A local average in the lattice gas on the hyperoctagon lattice with two types of bond

The infinite hyperoctagon lattice has sites A, B, C and D in each cell (x,y,z). With a bare letter meaning cell 0, the bonds of type 1 are the translates of A–B, A–C(1,0,0) and A–D(0,0,−1); those of type 2 are the translates of B–C, B–D and C–D(0,1,0). Each site holds n = 0 or 1 particles. The Boltzmann weight has a factor (3/2)^(nᵢnⱼ) for each bond of type 1 and (1/8)^(nᵢnⱼ) for each bond of type 2. Bound ⟨nᵢ⟩ on site A, averaged over the lattice's symmetries, in any periodic Gibbs state.

Bounds are rounded outwards (lower ones down, upper ones up), and the gaps between them come from the printed numbers.

Averaging over lattice symmetries keeps a state Gibbs. In a Gibbs state any finite set of free sites has Boltzmann probabilities given its boundary (the Dobrushin–Lanford–Ruelle equations), but the boundary's distribution is unknown. So any quantity's average lies between its least and greatest conditional mean, and terms that average to zero by symmetry may be added to it first. The tables give these conditional means, with one boundary state for each distinct row of means, and in each ⟨X⟩ is the wanted average.

Let site 0 = A be free, with the boundary 1 = B, 2 = C(1,0,0), 3 = D(0,0,−1). Take X = n₀.
boundary | odds 0:1 | X
000 | 1:1 | 1/2
001 | 2:3 | 3/5
011 | 4:9 | 9/13
111 | 8:27 | 27/35
X is least at 000, so ⟨X⟩ ≥ 1/2. X is greatest at 111, so ⟨X⟩ ≤ 27/35.

Let sites 0 = A and 1 = B be free, with the boundary 2 = C(1,0,0), 3 = D(0,0,−1), 4 = C, 5 = D. Take X = n₀, Y = (n₂ + n₃)/2, V = (n₄ + n₅)/2 and W = n₁. By symmetry ⟨Y⟩ = ⟨V⟩ and ⟨W⟩ = ⟨Y⟩.
boundary | odds 00:01:10:11 | X | Y | V | W | X − (4/31)(Y − V) + (2/37)(W − Y) | X − (6/59)(Y − V) + (3/32)(W − Y)
0000 | 2:2:2:3 | 5/9 | 0 | 0 | 5/9 | 0.586 | 0.6076
0001 | 16:2:16:3 | 19/37 | 0 | 1/2 | 5/37 | 0.5853 | 0.577
0011 | 128:2:128:3 | 131/261 | 0 | 1 | 5/261 | 0.632 | 0.605
0100 | 4:4:6:9 | 15/23 | 1/2 | 0 | 13/23 | 0.591 | 0.607
0101 | 32:4:48:9 | 19/31 | 1/2 | 1/2 | 13/93 | 0.593 | 0.579
0111 | 256:4:384:9 | 393/653 | 1/2 | 1 | 13/653 | 0.640 | 0.6077
1100 | 8:8:18:27 | 45/61 | 1 | 0 | 35/61 | 0.586 | 0.596
1101 | 64:8:144:27 | 19/27 | 1 | 1/2 | 35/243 | 0.593 | 0.573
1111 | 512:8:1152:27 | 0.694 | 1 | 1 | 35/1699 | 0.641 | 0.602
X − (4/31)(Y − V) + (2/37)(W − Y) is least at 0001, so ⟨X⟩ ≥ 0.5853. X − (6/59)(Y − V) + (3/32)(W − Y) is greatest at 0111, so ⟨X⟩ ≤ 0.6077.

Using every such identity gives a linear program for the boundary states' probabilities. Each row below adds one set of free sites, which replaces any that it contains. Gaps are relative to |⟨nᵢ⟩|, which is 0.595 at the last row's midpoint.
region added | unknowns | ⟨nᵢ⟩ ≥ | ⟨nᵢ⟩ ≤ | gap | time
each single site | 10 | 0.583 | 0.609 | 4.4% | 0.01 s
A, B | 10 | 0.587 | 0.608 | 3.5% | <0.01 s
B, C | 20 | 0.5896 | 0.5984 | 1.5% | 0.01 s
A, B, C(1,0,0) | 30 | 0.5897 | 0.5980 | 1.4% | 0.02 s
A, B, C | 52 | 0.5905 | 0.5977 | 1.2% | 0.03 s
A, A(1,0,0), B(1,0,0), C(1,0,0) | 56 | 0.5906 | 0.5977 | 1.2% | 0.03 s
A, B(1,0,0), C(1,0,0), D(1,0,0), A(1,0,1) | 128 | 0.5943 | 0.5967 | 0.40% | 0.1 s
A, A(1,0,0), B(1,0,0), C(1,0,0), D(1,0,0), A(1,0,1) | 156 | 0.5943 | 0.5967 | 0.40% | 0.2 s
A, B, C, D, D(0,1,0), A(0,0,1), A(0,1,1) | 668 | 0.59459 | 0.59543 | 0.14% | 3 s
A, C(1,0,0), A(0,1,0), A(1,1,0), B(1,1,0), C(1,1,0), D(1,1,0), A(1,1,1) | 548 | 0.59459 | 0.59543 | 0.14% | 3 s

In row 8, the range is [0.5038, 0.7010] from one region and its own symmetries alone, [0.5923, 0.5978] with identities between single sites and [0.5943, 0.5967] with those between pairs. Using translations as the only lattice symmetry gives [0.5939, 0.5973]. The largest shifts, in total variation, that each neighbour alone can cause in a site's distribution sum to as much as 1/10 + 2×42/95 ≈ 0.984, so Dobrushin's criterion proves the Gibbs state unique. With the weight (3/2)^(nᵢnⱼ) changed to w^(nᵢnⱼ), row 8 gives [0.5304, 0.5311] at w = 8/7, [0.5513, 0.5526] at w = 5/4, [0.6598, 0.6646] at w = 2 and [0.7368, 0.7491] at w = 3.